Eight bosons on Haldane's sphere at 2l = 5 with V₀ repulsion

N = 8 bosons share the 6 orbitals of one Landau level on a sphere, a finite shell with l = 5/2. That is one flux quantum below the value 2l = N − 2 of the Moore–Read ν = 1 state. With n_m the number of pairs of angular momentum 2l − m (m even), and Haldane's pseudopotentials V_m as coefficients,
H = n₀.
Bound the ground-state energy E.

After allowing for any numerical error, bounds are rounded outwards (lower ones down, upper ones up), and the certificate's constant down. Gaps come from the printed numbers.

The 3 numbers n_m ≥ 0 sum to 28. Spread evenly over the pair states they give 14.67, the mean energy of all 1,287 states. The occupations 300050 of the L_z orbitals give E ≤ 9.27. An unrestricted condensate (30 ms) gives E ≤ 10.56. The best vector in 73 occupation states (10 ms) gives E ≤ 7.01. Gaps to the best upper bound are given as shares of the 7.66 gained below that mean.

Minimizing ⟨H⟩ over mean n_m, under conditions that every state obeys, bounds E from below. The rank-k density multipole has the square G_k = 8 + 2 Σ R_k(m) n_m ≥ 0, where the 6j symbol in R_k(m) = 6(−1)^m{5/2 5/2 5−m; 5/2 5/2 k} makes it a polynomial in x = (5 − m)(6 − m)/17.5 − 1: R₁ = x, R₂ = (105 x² + 6 x − 35)/64.
With G₁ alone, the minimum 4.66 has n₀ = 14/3 and n₂ = 70/3, where R₁ ≈ 0.714, −0.314 and G₁ = 0. Dually, with rounded multipliers, every V_m ≥ 0.3055 + 0.9722 R₁, and Σ R_k n_m ≥ −4, so E ≥ 28·0.3055 − 4·0.9722 ≥ 4.66.
With G₁ and G₂ alone, the minimum 6.14 has n₀ = 166/27, n₂ = 518/27 and n₄ = 8/3, where R₂ ≈ 0.357, −0.414, 0.657 and G₁ = G₂ = 0. Dually, again with rounded multipliers, every V_m ≥ 0.3716 + 0.6944 R₁ + 0.3704 R₂, so E ≥ 28·0.3716 − 4·1.0648 ≥ 6.14.
Each row gives the bound, and the multipole that its minimum violates most, both from unrounded n_m.
conditions | E ≥ | gap | worst multipole | time
G_k, k ≤ 1 | 4.66 | 31% | G₂ = −8.0 | <1 ms
G_k, k ≤ 2 | 6.14 | 11% | all ≥ 0 | <1 ms

A rounded certificate for the full linear program subtracts
0.347 G₁ + 0.185 G₂
from H, leaving the constant −4.2560 and pair energies ≥ 0.3714. So E ≥ 28·0.3714 − 4.2560 ≥ 6.14. The best trial state's excess of 0.87 over that sits, by unrounded values, in G₂ (99%), with the other 1% in smaller terms.

In all, 6.14 ≤ E ≤ 7.01.

The mean n_m at each optimum, and the structure factor from all the unrounded n_m (uncertified):
m | x | spread evenly | linear program | best trial
0 | 0.71 | 14.67 | 6.15 | 7.01
2 | −0.31 | 9.33 | 19.19 | 16.77
4 | −0.89 | 4.00 | 2.67 | 4.22
G_k/8 for k = 1, …, 5, linear program: 0, 0, 2.78, 3.11, 2.05.
Best trial: 0.00, 0.58, 2.45, 2.79, 2.26.

With the same H and other fluxes:
2l | E ≥ | E ≤
3 | 12.39 | 12.41
4 | 8.57 | 9.01
5 | 6.14 | 7.01
6 | 4.36 | 5.17
The cusp E(4) + E(6) − 2E(5) lies between −1.09 and 1.90, which leaves its sign open.